An angle-dependent inverse-square term in three dimensions

(a) In polar coordinates in three dimensions, let K = −∇² + r² + V(θ)/r² with V = 1 − (1/4) cos θ + (1/4) cos²θ (ħ²/2m = 1). Decide whether K is bounded below on states with L_z = 1, and if so enclose its lowest energy E₀ there.
(b) As in (a), with V = 1 − (1/4) cos θ + (1/2) cos²θ.
(c) As in (a), with V = 1 − (1/4) cos θ + 9 cos²θ.

Bounds are rounded outwards (lower ones down, upper ones up). Gaps and percentages come from the rounded numbers as printed.

(a) Let Λ be the lowest level with L_z = 1 of the angular operator H = L² + V. The radial problem has Λ/r², so by Hardy's inequality K is bounded below in this sector if Λ > −1/4, and not if Λ < −1/4. Writing ψ = f(θ) sin θ e^(iϕ) turns H into −Δ + V on f, where Δf = f″ + 3f′ cot θ, with weight sin³θ, and V gains the constant 2. With c = cos θ ∈ [−1, 1] and the constant 2 included, V = c²/4 − c/4 + 3.

For real W(θ), integrating ‖f′ + Wf‖² by parts gives H = A†A + U, with A = d/dθ + W and U = V + div W − W², where div W = W′ + 3W cot θ. As A†A ≥ 0, Λ ≥ inf U, and a number lies under U if the difference can be written with no negative term. With W = (bc + a) sin θ, U = b²c⁴ + 2abc³ + (a² − b² + 5b + 1/4)c² + (−2ab + 4a − 1/4)c − a² − b + 3, and inf U is largest near a = 0.0613 and b = −0.0498. For W = (31/500 − c/20) sin θ,
  div W = −c²/4 + 31c/125 + 1/20 and W² = −c⁴/400 + 31c³/5000 − 21c²/15625 − 31c/5000 + 961/250000
  U = c⁴/400 − 31c³/5000 + 21c²/15625 + 21c/5000 + 761539/250000
  U − 609/200 = (1/400)(c² − 31c/25 − 3/5)² + (1/2000)(c + 12/25)² + 11/78125 ≥ 0
so Λ ≥ 609/200 = 3.045.

Take f = 1 + c/20 − c²/20, so that f′ = (c/10 − 1/20) sin θ. Averaging over the normalized measure, ⟨cⁿ⁺²⟩/⟨cⁿ⟩ = (n + 1)/(n + 5) and odd moments vanish, so ⟨c²⟩ = 1/5, ⟨c⁴⟩ = 3/35 and ⟨c⁶⟩ = 1/21. Then
  norm = ⟨c⁴/400 − c³/200 − 39c²/400 + c/10 + 1⟩ = 3/14000 − 39/2000 + 1 = 1373/1400
  kinetic = ⟨−c⁴/100 + c³/100 + 3c²/400 − c/100 + 1/400⟩ = −3/3500 + 3/2000 + 1/400 = 11/3500
  potential = ⟨c⁶/1600 − 3c⁵/1600 − c⁴/64 + 11c³/320 − 27c²/400 + c/20 + 3⟩ = 1/33600 − 3/2240 − 27/2000 + 3 = 62689/21000
and Λ ≤ (11/3500 + 62689/21000)/(1373/1400) = 12551/4119 < 3.04710.

So K is bounded below in this sector. Its Friedrichs extension has E₀ = 2(1 + √(Λ + 1/4)), which increases with Λ: E₀ ≥ 2(1 + √(659/200)) = 2 + √1318/10 > 5.63042 and E₀ ≤ 2(1 + √(54323/16476)) < 5.63159.

So 5.63042 ≤ E₀ ≤ 5.63159, a gap of 0.021% of E₀ itself. Numerically (uncertified) E₀ ≈ 5.631348. On the same scale the lower bound misses it by 0.016%, and the upper by 0.0043%.

(b) With c = cos θ ∈ [−1, 1] and the constant 2 included, V = c²/2 − c/4 + 3.

With W = a sin θ, U = (a² + 1/2)c² + (4a − 1/4)c + 3 − a², and inf U is largest near a = 0.0555. For W = (1/10) sin θ,
  div W = 2c/5 and W² = 1/100 − c²/100
  U = 51c²/100 + 3c/20 + 299/100
  U − 119/40 = 51c²/100 + 3c/20 + 3/200 = (51/100)(c + 5/34)² + 27/6800 ≥ 0
so Λ ≥ 119/40 = 2.975.

Take f = 1 + c/10, so that f′ = −(1/10) sin θ. Averaging over the normalized measure, ⟨cⁿ⁺²⟩/⟨cⁿ⟩ = (n + 1)/(n + 5) and odd moments vanish, so ⟨c²⟩ = 1/5 and ⟨c⁴⟩ = 3/35. Then
  norm = ⟨c²/100 + c/5 + 1⟩ = 1/500 + 1 = 501/500
  kinetic = ⟨−c²/100 + 1/100⟩ = −1/500 + 1/100 = 1/125
  potential = ⟨c⁴/200 + 39c³/400 + 12c²/25 + 7c/20 + 3⟩ = 3/7000 + 12/125 + 3 = 867/280
and Λ ≤ (1/125 + 867/280)/(501/500) = 21731/7014 < 3.0983.

So K is bounded below in this sector. Its Friedrichs extension has E₀ = 2(1 + √(Λ + 1/4)), which increases with Λ: E₀ ≥ 2(1 + √(129/40)) = 2 + √1290/10 > 5.5916 and E₀ ≤ 2(1 + √(46969/14028)) < 5.6597.

So 5.5916 ≤ E₀ ≤ 5.6597, a gap of 1.2% of E₀ itself. Numerically (uncertified) E₀ ≈ 5.65836. On the same scale the lower bound misses it by 1.2%, and the upper by 0.024%.

(c) With c = cos θ ∈ [−1, 1] and the constant 2 included, V = 9c² − c/4 + 3.

With W = (bc + a) sin θ, U = b²c⁴ + 2abc³ + (a² − b² + 5b + 9)c² + (−2ab + 4a − 1/4)c − a² − b + 3, and inf U is largest near a = 0.0381 and b = −1.48. For W = (1/25 − 3c/2) sin θ,
  div W = −15c²/2 + 4c/25 + 3/2 and W² = −9c⁴/4 + 3c³/25 + 5621c²/2500 − 3c/25 + 1/625
  U = 9c⁴/4 − 3c³/25 − 1871c²/2500 + 3c/100 + 5623/1250
  U − 177/40 = (9/4)(c² − 2c/75 − 1/6)² + (c/100 + 109/10000) ≥ 0
so Λ ≥ 177/40 = 4.425.

Take f = 1 − 3c²/5, so that f′ = (6c/5) sin θ. Averaging over the normalized measure, ⟨cⁿ⁺²⟩/⟨cⁿ⟩ = (n + 1)/(n + 5) and odd moments vanish, so ⟨c²⟩ = 1/5, ⟨c⁴⟩ = 3/35 and ⟨c⁶⟩ = 1/21. Then
  norm = ⟨9c⁴/25 − 6c²/5 + 1⟩ = 27/875 − 6/25 + 1 = 692/875
  kinetic = ⟨−36c⁴/25 + 36c²/25⟩ = −108/875 + 36/125 = 144/875
  potential = ⟨81c⁶/25 − 9c⁵/100 − 243c⁴/25 + 3c³/10 + 27c²/5 − c/4 + 3⟩ = 27/175 − 729/875 + 27/25 + 3 = 2976/875
and Λ ≤ (144/875 + 2976/875)/(692/875) = 780/173 < 4.509.

So K is bounded below in this sector. Its Friedrichs extension has E₀ = 2(1 + √(Λ + 1/4)), which increases with Λ: E₀ ≥ 2(1 + √(187/40)) = 2 + √1870/10 > 6.324 and E₀ ≤ 2(1 + √(3293/692)) = 2 + √569689/173 < 6.363.

So 6.324 ≤ E₀ ≤ 6.363, a gap of 0.61% of E₀ itself. Numerically (uncertified) E₀ ≈ 6.3604. On the same scale the lower bound misses it by 0.57%, and the upper by 0.041%.